Effective mass along ∇x from the ground state's density, in a body-centred cubic lattice with space group Ia3̄

In the infinite continuum, H = −∇² + (∇²√ρ)/√ρ has ground state √ρ, where

ρ = 1 − 0.35 C₁
C₁ = sin 3x sin 2y cos z + cyclic

For small k along ∇x the lowest band is φ|k|². Bound φ = m/m*, which is also a mean-field condensate's superfluid fraction at this density. “+ cyclic” adds the two images, under x → y → z → x, of all the terms before it in its sum.

Bounds and percentage ranges are rounded outwards (lower limits down, upper ones up). Percentages come from the printed numbers.

For periodic u, the state √ρ exp(iκ(x + u)) has energy κ²J, where J = ⟨ρ|∇(x + u)|²⟩ is a mean over the cell. The best u is exact to order κ², so φ = min J. Subdividing the cell proves 0.2 ≤ ρ ≤ 1.44, so φ ≥ 0.2. By Cauchy–Schwarz, any conserved current also gives a lower bound. A uniform one gives φ ≥ 1/⟨1/ρ⟩ ≥ 0.93, and straight streamlines (Leggett) the mean of each line's harmonic mean, φ ≥ 0.93. At fixed x, ρ averages to 1, so no u(x) improves on φ ≤ 1.

Any u has a residual r = ∇·ρ∇(x + u), and correcting it would lower J by exactly ⟨r (−∇·ρ∇)⁻¹ r⟩. Replacing ρ there by its extremes puts the minimum between J − R/0.2 and J − R/1.44, where R = ⟨r (−∇²)⁻¹ r⟩. These 36 waves are needed, with −∇²f = tf:

wave | t | mean square
f₁ = cos 3x sin 2y cos z | 14 | 1/8
f₂ = cos 2x cos y sin 3z | 14 | 1/8
f₃ = sin x sin 3y sin 2z | 14 | 1/8
f₄ = sin 2x | 4 | 1/2
f₅ = cos 2x cos y sin z | 6 | 1/8
f₆ = cos x sin 2y cos z | 6 | 1/8
f₇ = sin x sin y sin 2z | 6 | 1/8
f₈ = sin 4x | 16 | 1/2
f₉ = cos 4x cos y sin z | 18 | 1/8
f₁₀ = cos x sin 4y cos z | 18 | 1/8
f₁₁ = sin x sin y sin 4z | 18 | 1/8
f₁₂ = sin 4x cos 2y | 20 | 1/4
f₁₃ = sin 2x cos 4z | 20 | 1/4
f₁₄ = cos 4x cos y sin 3z | 26 | 1/8
f₁₅ = cos 3x sin 4y cos z | 26 | 1/8
f₁₆ = sin x sin 3y sin 4z | 26 | 1/8
f₁₇ = sin 5x sin y sin 2z | 30 | 1/8
f₁₈ = cos 2x cos 5y sin z | 30 | 1/8
f₁₉ = cos x sin 2y cos 5z | 30 | 1/8
f₂₀ = sin 6x | 36 | 1/2
f₂₁ = sin 5x sin 3y sin 2z | 38 | 1/8
f₂₂ = cos 3x sin 2y cos 5z | 38 | 1/8
f₂₃ = cos 2x cos 5y sin 3z | 38 | 1/8
f₂₄ = sin 6x cos 2z | 40 | 1/4
f₂₅ = sin 2x cos 6y | 40 | 1/4
f₂₆ = sin 5x sin y sin 4z | 42 | 1/8
f₂₇ = cos 4x cos 5y sin z | 42 | 1/8
f₂₈ = cos x sin 4y cos 5z | 42 | 1/8
f₂₉ = sin 5x sin 3y sin 4z | 50 | 1/8
f₃₀ = cos 4x cos 5y sin 3z | 50 | 1/8
f₃₁ = cos 3x sin 4y cos 5z | 50 | 1/8
f₃₂ = sin 6x cos 4y | 52 | 1/4
f₃₃ = sin 4x cos 6z | 52 | 1/4
f₃₄ = sin 6x cos 4y cos 2z | 56 | 1/8
f₃₅ = sin 4x cos 2y cos 6z | 56 | 1/8
f₃₆ = sin 2x cos 6y cos 4z | 56 | 1/8

∇x·∇C₁ = 3 f₁ + 2 f₂ − f₃. So u = 0 has r = −1.05 f₁ − 0.7 f₂ + 0.35 f₃ and R = 1.05²×(1/8)/14 + 0.7²×(1/8)/14 + 0.35²×(1/8)/14 ≈ 0.015313, giving 0.923 ≤ φ ≤ 0.990, which gains nothing from below. Next vary u in f₁, f₂ and f₃.

−∇·(C₁∇f₁) = (7/8) f₂ − (7/8) f₃ + (3/8) f₅ − (3/8) f₇ + (9/8) f₉ − (9/8) f₁₁ + (13/8) f₁₄ − (13/8) f₁₆ + (15/8) f₁₇ − (15/8) f₁₈ + (9/4) f₂₀ + (19/8) f₂₁ − (19/8) f₂₃ + (5/2) f₂₄ + (21/8) f₂₆ − (21/8) f₂₇ + (25/8) f₂₉ − (25/8) f₃₀ − (13/4) f₃₂ − (7/2) f₃₄
−∇·(C₁∇f₂) = (7/8) f₁ + (7/8) f₃ + (3/8) f₆ + (3/8) f₇ + f₈ + (9/8) f₁₀ + (9/8) f₁₁ + (5/4) f₁₂ + (13/8) f₁₅ + (13/8) f₁₆ + (15/8) f₁₇ − (15/8) f₁₉ + (19/8) f₂₁ − (19/8) f₂₂ + (21/8) f₂₆ − (21/8) f₂₈ + (25/8) f₂₉ − (25/8) f₃₁ − (13/4) f₃₃ − (7/2) f₃₅
−∇·(C₁∇f₃) = −(7/8) f₁ + (7/8) f₂ + (1/4) f₄ + (3/8) f₅ + (3/8) f₆ − (9/8) f₉ + (9/8) f₁₀ − (5/4) f₁₃ − (13/8) f₁₄ − (13/8) f₁₅ − (15/8) f₁₈ − (15/8) f₁₉ + (19/8) f₂₂ − (19/8) f₂₃ − (5/2) f₂₅ + (21/8) f₂₇ − (21/8) f₂₈ + (25/8) f₃₀ + (25/8) f₃₁ + (7/2) f₃₆

With coefficients c₁, c₂ and c₃, J = 1 + 0.2625 c₁ + 0.175 c₂ − 0.0875 c₃ + 1.75 c₁² − 0.0765625 c₁c₂ + 0.0765625 c₁c₃ + 1.75 c₂² − 0.0765625 c₂c₃ + 1.75 c₃². Near its minimum, u = −0.077 f₁ − 0.051 f₂ + 0.026 f₃ has J ≈ 0.98435 and
r = 0.00441875 f₁ − 0.00161875 f₂ − 0.0060375 f₃ + 0.002275 f₄ − 0.00669375 f₅ − 0.00328125 f₆ + 0.0034125 f₇ − 0.01785 f₈ − 0.04055625 f₉ − 0.00984375 f₁₀ + 0.0102375 f₁₁ − 0.0223125 f₁₂ − 0.011375 f₁₃ − 0.05858125 f₁₄ − 0.04379375 f₁₅ + 0.0147875 f₁₆ − 0.084 f₁₇ + 0.03346875 f₁₈ + 0.01640625 f₁₉ − 0.0606375 f₂₀ − 0.1064 f₂₁ + 0.06400625 f₂₂ + 0.04239375 f₂₃ − 0.067375 f₂₄ − 0.02275 f₂₅ − 0.1176 f₂₆ + 0.09463125 f₂₇ + 0.02296875 f₂₈ − 0.14 f₂₉ + 0.11265625 f₃₀ + 0.08421875 f₃₁ + 0.0875875 f₃₂ + 0.0580125 f₃₃ + 0.094325 f₃₄ + 0.062475 f₃₅ + 0.03185 f₃₆.
Then R ≈ 0.000486 (its largest parts being 11% from f₂₀, 10% from f₂₉ and 8.5% from f₂₆), so 0.9819 ≤ φ ≤ 0.9841. The best u has the symmetry of ∇x·∇ρ, and all such waves up to a cutoff give:

symmetrized waves in u | J ≤ | φ ≥ | φ ≤ | width/(1 − φ) | time
16 with t ≤ 14 | 0.9844 | 0.9819 | 0.9841 | 14% | 1 ms
39 with t ≤ 26 | 0.9843 | 0.9820 | 0.9840 | 12% | 3 ms
94 with t ≤ 50 | 0.98388 | 0.98319 | 0.98379 | 3.7% | 5 ms
214 with t ≤ 86 | 0.983734 | 0.983647 | 0.983722 | 0.46% | 11 ms
381 with t ≤ 128 | 0.983713 | 0.983697 | 0.983711 | 0.086% | 16 ms

So 1.016558 ≤ m*/m ≤ 1.016574. The table's percentages take 1 − φ as 0.016289. Second order in ρ − 1 gives 1 − 0.015313, which is provably too high, by 5.9% to 6.1% of 1 − φ.

Changing the modulation gives:

ρ | second order | certified φ
1 − 0.175 C₁ | 0.9962 | [0.9960, 0.9961]